Boundary terms in a cluster bound for the t–J model on the square-kagome lattice at n = 7/12

Spin-½ electrons move on an infinite two-dimensional lattice with sites A, B, C, D, E and F in each cell, and the operators c are projected so that no site is doubly occupied. Each cell's bonds, with the far end's cell offset in brackets, are of two types:
  α: A–B, A–C, B–D, C–D
  β: A–E, A–F, B–E, C–F, E–C(1,0), E–D(1,0), F–B(0,1), F–D(0,1)
Each site has four bonds.

  H = Σ_bonds [−t T_ij + J(S_i·S_j − (1/4) n_i n_j)],

with T_ij = Σ_σ (c†_iσ c_jσ + h.c.), n_i = n_i↑ + n_i↓ and S_i the spin at i. Here t = −1 and J = 0.4. There are n = 7/12 electrons per site, or 7/2 per cell, and e is the ground-state energy per site.

Take the cluster A00 B00 C00 D00 E00 F00, with sites numbered 1 to 6 in that order. Sites are named by position, so B10 is site B of cell (1,0). Which equalities between the means of equivalent operators raise its lower bound on e most, once the weights of H's own terms are optimized?

Bounds are rounded outwards (lower ones down, upper ones up). Gaps and percentages come from the printed numbers.

Averaging a ground state over the lattice's symmetries keeps its energy and gives equivalent terms equal means. The equivalent sites are A ~ B ~ C ~ D and E ~ F. So if a cluster operator h has the same total coefficient, for each type of term, as one cell of H − μ Σ n_i, then 6e − 3.5μ = ⟨h⟩, which is at least the lowest level λ of h over all sectors of particle number and Sᶻ. Each bound has its own best μ, and a cluster's means refer to a mixture of the lowest states of h with the right density. The cluster has the bonds α 12 13 24 34, β 15 16 25 36. Equal weights give
  h = (T_12 + T_13 + T_24 + T_34) + 2(T_15 + T_16 + T_25 + T_36) + 0.4(S_1·S_2 + S_1·S_3 + S_2·S_4 + S_3·S_4) − 0.1(n_1 n_2 + n_1 n_3 + n_2 n_4 + n_3 n_4) + 0.8(S_1·S_5 + S_1·S_6 + S_2·S_5 + S_3·S_6) − 0.2(n_1 n_5 + n_1 n_6 + n_2 n_5 + n_3 n_6) − μ[(n_1 + n_2 + n_3 + n_4 + n_5 + n_6)],
and e ≥ −1.1611 at μ ≈ −0.01. The largest sector has 90 states. Some of the means that should agree are (uncertified)
  T_12 −0.315, T_24 −0.465;
  S_1·S_2 0.065, S_2·S_4 −0.127;
  n_1 n_2 0.339, n_2 n_4 0.292;
  T_15 −0.570, T_25 −0.724;
  S_1·S_5 0.064, S_2·S_5 0.020;
  n_1 n_5 0.266, n_2 n_5 0.208;
  n_1 0.612, n_2 0.597, n_4 0.559.
The optimized weights, at μ = −0.02, round to
  h = 3.71(T_12 + T_13)/2 + 0.29(T_24 + T_34)/2 + 6.05(T_15 + T_16)/2 + 1.95(T_25 + T_36)/2 + 1.93(S_1·S_2 + S_1·S_3)/2 − 0.33(S_2·S_4 + S_3·S_4)/2 + 1.88(S_1·S_5 + S_1·S_6)/2 + 1.32(S_2·S_5 + S_3·S_6)/2 − 0.27(n_1 n_2 + n_1 n_3)/2 − 0.13(n_2 n_4 + n_3 n_4)/2 + 1.4(n_1 n_5 + n_1 n_6)/2 − 2.2(n_2 n_5 + n_3 n_6)/2 − 1.85 n_1 + 1.91(n_2 + n_3)/2 + 0.02 n_4 + 0.04(n_5 + n_6)/2.
With 0, 1, 2, … electrons the lowest levels are about 0.00, −5.64, −6.01, −6.293, −6.292, −6.283, −2.41. The proved minimum gives e ≥ [−6.2931 − 0.02 × 3.5]/6 ≥ −1.0606. A separate certificate, not shown, has less rounded coefficients, and its own minimum over all particle numbers gives −1.0601.

Upper bounds come from trial states. Uncorrelated sites, filled at random, have energy −49/720. A Fermi sea with one fixed spin direction on each site (a net spin of 0.29 per site) gives e ≤ −0.8764. Separate strips holding 11/12 of the bonds, in matrix-product states of bond dimension 120, give e ≤ −0.8837. A gap is the distance from a lower bound to −0.8837, relative to the energy −49/720 + 0.8837 ≈ 0.8156 gained over the uncorrelated sites.

If operators O₁ and O₂ are equivalent in the lattice, a multiple of O₁ − O₂ may be added to h, and the best one forces ⟨O₁⟩ = ⟨O₂⟩. Below, operators are averaged over the permutations generated by (2 3)(5 6). We write S_ij = ½ c†_i σ c_j + h.c. (σ being the Pauli matrices). For the five types of operator whose means disagree most, among simple ones on up to three orbitals, imposing just the most violated relation gives
  T_23 − T_14, with mean 0.268: e ≥ −1.0544;
  n_5 T_23 − n_5 T_14, with mean 0.210: e ≥ −1.0533;
  n_4 T_23 − n_2 T_14, with mean 0.163: e ≥ −1.0557;
  n_2 T_35 − n_1 T_45, with mean 0.108: e ≥ −1.0553;
  T_26 − T_45, with mean 0.068: e ≥ −1.0565.
Each step below makes such trials and keeps the best, reoptimizing all coefficients. An arrow is a translation, and ~ another symmetry.
step | O₁ | O₂ | their sites | ⟨O₁⟩, ⟨O₂⟩ before | both after | lower bound | its rise as a share of the starting gap
1 | n_5 T_23 | n_5 T_14 | E00 B00 C00 ~ E00 A00 D00 | 0.299, 0.089 | 0.157 | −1.0533 | 3.9%
2 | T_26 | T_45 | B00 F00 ~ D00 E00 | 0.316, 0.135 | 0.265 | −1.0499 | 1.9%
3 | S_2·S_15 | S_1·S_25 | B00 A00 E00 ~ A00 B00 E00 | −0.083, −0.118 | −0.093 | −1.0414 | 4.8%
4 | S_5·S_23 | S_5·S_14 | E00 B00 C00 ~ E00 A00 D00 | 0.071, 0.033 | 0.038 | −1.0398 | 0.9%
5 | n_5 S_1·S_4 | n_5 S_2·S_3 | E00 A00 D00 ~ E00 B00 C00 | 0.021, −0.003 | 0.021 | −1.0395 | 0.2%
6 | S_1·S_26 | S_2·S_45 | A00 B00 F00 ~ B00 D00 E00 | −0.004, −0.016 | −0.005 | −1.0392 | 0.2%
7 | S_4·S_5 | S_2·S_6 | D00 E00 ~ B00 F00 | 0.029, 0.001 | 0.013 | −1.0389 | 0.2%
8 | S_4·S_26 | S_2·S_46 | D00 B00 F00 ~ B00 D00 F00 | 0.042, 0.025 | 0.037 | −1.0385 | 0.2%
9 | n_5 T_24 | n_5 T_13 | E00 B00 D00 ~ E00 A00 C00 | −0.147, −0.161 | −0.161 | −1.0381 | 0.2%
10 | S_1·S_23 | S_4·S_23 | A00 B00 C00 ~ D00 B00 C00 | 0.008, −0.003 | 0.002 | −1.0377 | 0.2%
11 | S_2·S_13 | S_2·S_34 | B00 A00 C00 ~ B00 C00 D00 | −0.041, −0.054 | −0.045 | −1.0373 | 0.2%
12 | n_1 T_45 | n_2 T_35 | A00 D00 E00 ~ B00 C00 E00 | 0.175, 0.168 | 0.170 | −1.0372 | 0.1%
13 | n_1 n_4 n_5 | n_2 n_3 n_5 | A00 D00 E00 ~ B00 C00 E00 | 0.138, 0.133 | 0.138 | −1.0371 | 0.1%

At step 4 the largest mismatch, 0.050 between S_4·S_5 and S_2·S_6, would have gained 0.0008, against 0.0016 for the one kept.

Optimizing the weights of H's terms imposes 8 relations and gives −1.0601. Whole families add to that:
family | more relations | lower bound | share of that gap closed
+ S_k·S_ij | 13 | −1.0393 | 12%
+ n_k T_ij | 13 | −1.0468 | 7.5%
+ T_ij | 2 | −1.0514 | 4.9%
+ n_k S_i·S_j | 13 | −1.0520 | 4.6%
+ n_k n_i n_j | 4 | −1.0574 | 1.5%
+ n_i n_j | 2 | −1.0587 | 0.8%
+ S_i·S_j | 2 | −1.0590 | 0.6%
+ the families on up to two orbitals together | 6 | −1.0506 | 5.4%
+ the families on up to three orbitals together | 49 | −1.0353 | 14%
The single families' largest mismatches at the optimized weights are S_2·S_34 0.023 against S_4·S_12 −0.036; n_5 T_23 0.299 against n_5 T_14 0.089; T_23 0.324 against T_14 0.056; n_5 S_1·S_4 0.025 against n_5 S_2·S_3 −0.018; n_1 n_4 n_5 0.137 against n_2 n_3 n_5 0.113; n_1 n_4 0.317 against n_2 n_3 0.290; S_1·S_4 0.066 against S_2·S_3 0.011.
The last row took 1 s from a warm start, and the 13 chosen relations reach 93% of its gain over their starting point.

The gap 0.1516 of the best bound splits among the terms of H by the difference of their uncertified means:
term | coefficient per site | mean in the bound | in the best trial state | part of the gap
T_ij on α bonds | 2/3 | −0.3691 | −0.4604 | −0.061
S_i·S_j on α bonds | 4/15 | 0.0497 | −0.0173 | −0.018
n_i n_j on α bonds | −1/15 | 0.2941 | 0.2846 | 0.001
T_ij on β bonds | 4/3 | −0.5683 | −0.3928 | 0.234
S_i·S_j on β bonds | 8/15 | 0.0181 | 0.0179 | −0.0001
n_i n_j on β bonds | −2/15 | 0.2603 | 0.2938 | −0.004

Result: −1.0353 ≤ e ≤ −0.8837, a gap of 19%. The lower bound comes from adding the families on up to three orbitals together, by a separate certificate that is not shown.